Relaxation rate of a birth–death process with stimulated and spontaneous emission

A count n = 0, 1, 2, … rises by one at rate b(n) = 0.5n(n − 1) + 3(n + 1) (pairwise autocatalysis + stimulated and spontaneous emission) and falls by one at rate d(n) = 0.2n(n − 1)(n − 2) + 2 min(n, 6) (three-body loss + service). Bound the generator's gap Δ, with no cut-off on n.

Bounds are rounded outwards (lower ones down, upper ones up), and the constant B in Hardy's inequality is rounded up. Percentages come from the printed bounds.

For any observable f, the differences f(n+1) − f(n) decay under a tridiagonal matrix whose row n is −d(n), a(n) = b(n) + d(n+1), −b(n+1). Constants drop out, so its lowest level is Δ. A positive trial vector with successive ratios v(n) gives Chen's Barta-type bound Δ ≥ inf κ(n), κ = a(n) − d(n)/v(n−1) − b(n+1)v(n).
With v = 1, κ = 0.6n² − 1.6n − 3 for n ≥ 6, and runs −1, −2, −1.8, −0.4, 2.2, 6, …. Its least value is at n = 1, and gives no bound.

From π(n+1)/π(n) = b(n)/d(n+1), the equilibrium π runs 0.047, 0.070, 0.105, 0.146, 0.171, 0.163, 0.127, 0.085, 0.048, 0.023, 0.0099, 0.0037, …, with median 4. Hardy's inequality gives Δ ≥ 1/(4B), where B is the largest product of a tail's probability and the resistance Σ1/(πb) between it and the median. From the unrounded π, the largest on each side are 0.04668 × 10.93 for n ≤ 0 and 0.2983 × 0.4975 for n ≥ 6. So Δ ≥ 1/(4 × 0.511) ≥ 0.489.

To force κ ≥ x, take p(n) = b(n+1)v(n) from the pivots p(n) = a(n) − x − b(n)d(n)/p(n−1):
n | b | d | a | p at x = 1.71, rounded down | at 1.72, up
0 | 3 | 0 | 5 | 3.29 | 3.28
1 | 6 | 2 | 10 | 4.642 | 4.622
2 | 10 | 4 | 17.2 | 6.873 | 6.826
3 | 15 | 7.2 | 27.8 | 10.37 | 10.26
4 | 21 | 12.8 | 43 | 15.36 | 15.09
5 | 28 | 22 | 64 | 22.18 | 21.46
6 | 36 | 36 | 90 | 29.85 | 27.89
7 | 45 | 54 | 124.2 | 41.08 | 35.36
8 | 55 | 79.2 | 167.8 | 60.05 | 42.89
9 | 66 | 112.8 | 222 | 96.31 | 46.71
10 | 78 | 156 | 288 | – | 25.78
11 | 91 | 210 | 367 | – | −375.9
As p(9) ≥ b(10), continue with v = 1. Then κ(10 + j) − 1.71 ≥ 0.6j² + 10.4j + 39.29 ≥ 0, so Δ ≥ 1.71. The pivot −375.9 shows that a finite block has a level at or below 1.72, so Δ ≤ 1.72.

The same two tests, with x optimized:
pivots kept | tail v | Δ ≥ | Δ ≤ | width over the best upper bound | seconds
2 | 1 | none | 3.23 | – | 0.04
4 | 1 | none | 2.14 | – | 0.04
6 | 1 | 1.22 | 1.84 | 36% | 0.04
9 | 1 | 1.706 | 1.729 | 1.3% | 0.03
11 | 1 | 1.71770 | 1.7197 | 0.12% | 0.04
13 | 1 | 1.71844 | 1.71858 | 0.0081% | 0.05
15 | 1 | 1.71848 | 1.71850 | 0.0012% | 0.04

So 1.71848 ≤ Δ ≤ 1.71850, a width of 0.0012% of the upper bound. Hardy reaches 28% of that bound. The test function n has ⟨b⟩/Var n ≈ 25.82/5.281, about 2.85 times that bound (uncertified).